Testing the textbook uncertainty estimate for a three-term power-law potential in three dimensions

(a) A particle in three dimensions has H = −∇² + V with V = 2r³ − r²/4 − 4/r (ħ²/2m = 1). E₀ is its lowest energy. The kinetic energy here is at least (9/4)/⟨r²⟩. Let C be the minimum over s > 0 of F = 9/(4s²) + V(s). Prove or refute the claim E₀ ≥ C.
(b) As in (a), with V = 2r³ − 2r² − 4/r.
(c) As in (a), with V = 2r³ − 4r² − 4/r.

Bounds, including those on C, are rounded outwards (lower ones down, upper ones up). Gaps and percentages come from the rounded numbers as printed.

(a) The ground state has no node, so work among radial states. Here ∇²ψ = ψ″ + 2ψ′/r, with weight r².

Jensen's inequality would settle it if V were convex in r², but −4/r is concave in it. Here F = 2s³ − s²/4 − 4/s + 9/(4s²), and
  s²(F + 2/3) = 2s⁵ − s⁴/4 + 2s²/3 − 4s + 9/4 = (s − 3/4)²(2s³ + 11s²/4 + 3s + 59/21) + (363/448)(s − 10/11)² ≥ 0
while F(3/4) = 27/32 − 9/64 − 16/3 + 4 = −121/192 < −0.63. So C is at most that, and at least −2/3 > −0.67.

The state ψ = e^(−ar) has ⟨rⁿ⁺¹⟩/⟨rⁿ⟩ = (n + 3)/(2a), and kinetic energy a². So ⟨H⟩ = a² + 15/a³ − 3/(4a²) − 4a, which has a minimum near a = 2.52, and a = 5/2 gives E₀ ≤ 25/4 + 24/25 − 3/25 − 10 = −291/100 = −2.91. That is less than C, so the claim is false.

A valid lower bound. For real W(r), integrating ‖ψ′ + Wψ‖² by parts gives H = A†A + U, with A = d/dr + W and U = V + div W − W², where div W = W′ + 2W/r (it is enough to treat ψ that vanish near r = 0). As A†A ≥ 0, E₀ ≥ inf U, and a number lies under U if the difference can be written with no negative term. With W = br + a, U = 2r³ − (b² + 1/4)r² − 2abr + 3b − a² + (2a − 4)/r, and inf U is largest near a = 2.00 and b = 0.477. For W = r/2 + 2,
  div W = 3/2 + 4/r and W² = r²/4 + 2r + 4
  U = 2r³ − r²/2 − 2r − 5/2
  U + 187/54 = 2r³ − r²/2 − 2r + 26/27 = (r − 2/3)²(2r + 13/6) ≥ 0
so E₀ ≥ −187/54 > −3.47.

So −3.47 ≤ E₀ ≤ −2.91, a gap of 9.6% of the kinetic energy (5.81). Numerically (uncertified) E₀ ≈ −3.096. On the same scale the lower bound misses it by 6.4%, and the upper by 3.2%. C ≈ −0.635 lies above the numerical E₀ by 42% of that scale.

(b) Jensen's inequality would settle it if V were convex in r², but −4/r is concave in it. Here F = 2s³ − 2s² − 4/s + 9/(4s²), and
  s²(F + 15/8) = 2s⁵ − 2s⁴ + 15s²/8 − 4s + 9/4 = (s − 9/10)²(2s³ + 8s²/5 + 100s/81 + 25/9) + 103s³/4050 + 211s²/9000 ≥ 0
while F(5/6) = 125/108 − 25/18 − 24/5 + 81/25 = −4837/2700 < −1.79. So C is at most that, and at least −15/8 > −1.88.

The state ψ = e^(−ar) has ⟨rⁿ⁺¹⟩/⟨rⁿ⟩ = (n + 3)/(2a), and kinetic energy a². So ⟨H⟩ = a² + 15/a³ − 6/a² − 4a, which has a minimum near a = 2.31, and a = 5/2 gives E₀ ≤ 25/4 + 24/25 − 24/25 − 10 = −15/4 = −3.75. That is less than C, so the claim is false.

A valid lower bound. With W = a, U = 2r³ − 2r² − a² + (2a − 4)/r, and inf U is largest near a = 2.00. For W = 2,
  div W = 4/r and W² = 4
  U = 2r³ − 2r² − 4
  U + 116/27 = 2r³ − 2r² + 8/27 = (r − 2/3)²(2r + 2/3) ≥ 0
so E₀ ≥ −116/27 > −4.30.

So −4.30 ≤ E₀ ≤ −3.75, a gap of 11% of the kinetic energy (4.87). Numerically (uncertified) E₀ ≈ −3.934. On the same scale the lower bound misses it by 7.5%, and the upper by 3.8%. C ≈ −1.829 lies above the numerical E₀ by 43% of that scale.

(c) Jensen's inequality would settle it if V were convex in r², but −4/r is concave in it. Here F = 2s³ − 4s² − 4/s + 9/(4s²), and
  s²(F + 33/8) = 2s⁵ − 4s⁴ + 33s²/8 − 4s + 9/4 = (s − 13/10)²[(s − 1/2)²(2s + 16/5) + 61s/25 + 371/1000] + (1/4)(s − 129/125)² + 2377/500000 ≥ 0
while F(4/3) = 128/27 − 64/9 − 3 + 81/64 = −7093/1728 < −4.10. So C is at most that, and at least −33/8 > −4.13.

The state ψ = e^(−ar) has ⟨rⁿ⁺¹⟩/⟨rⁿ⟩ = (n + 3)/(2a), and kinetic energy a². So ⟨H⟩ = a² + 15/a³ − 12/a² − 4a, which has a minimum near a = 1.94, and a = 2 gives E₀ ≤ 4 + 15/8 − 3 − 8 = −41/8 < −5.12. That is less than C, so the claim is false.

A valid lower bound. With W = br + a, U = 2r³ − (b² + 4)r² − 2abr + 3b − a² + (2a − 4)/r, and inf U is largest near a = 2.00 and b = −0.574. For W = 2 − r/2,
  div W = 4/r − 3/2 and W² = r²/4 − 2r + 4
  U = 2r³ − 17r²/4 + 2r − 11/2
  U + 29/5 = 2r³ − 17r²/4 + 2r + 3/10 = (r − 9/8)²(2r + 32/135) + 7r²/540 + r/480 ≥ 0
so E₀ ≥ −29/5 = −5.8.

So −5.80 ≤ E₀ ≤ −5.12, a gap of 21% of the kinetic energy (3.31). Numerically (uncertified) E₀ ≈ −5.230. On the same scale the lower bound misses it by 17%, and the upper by 3.3%. C ≈ −4.112 lies above the numerical E₀ by 34% of that scale.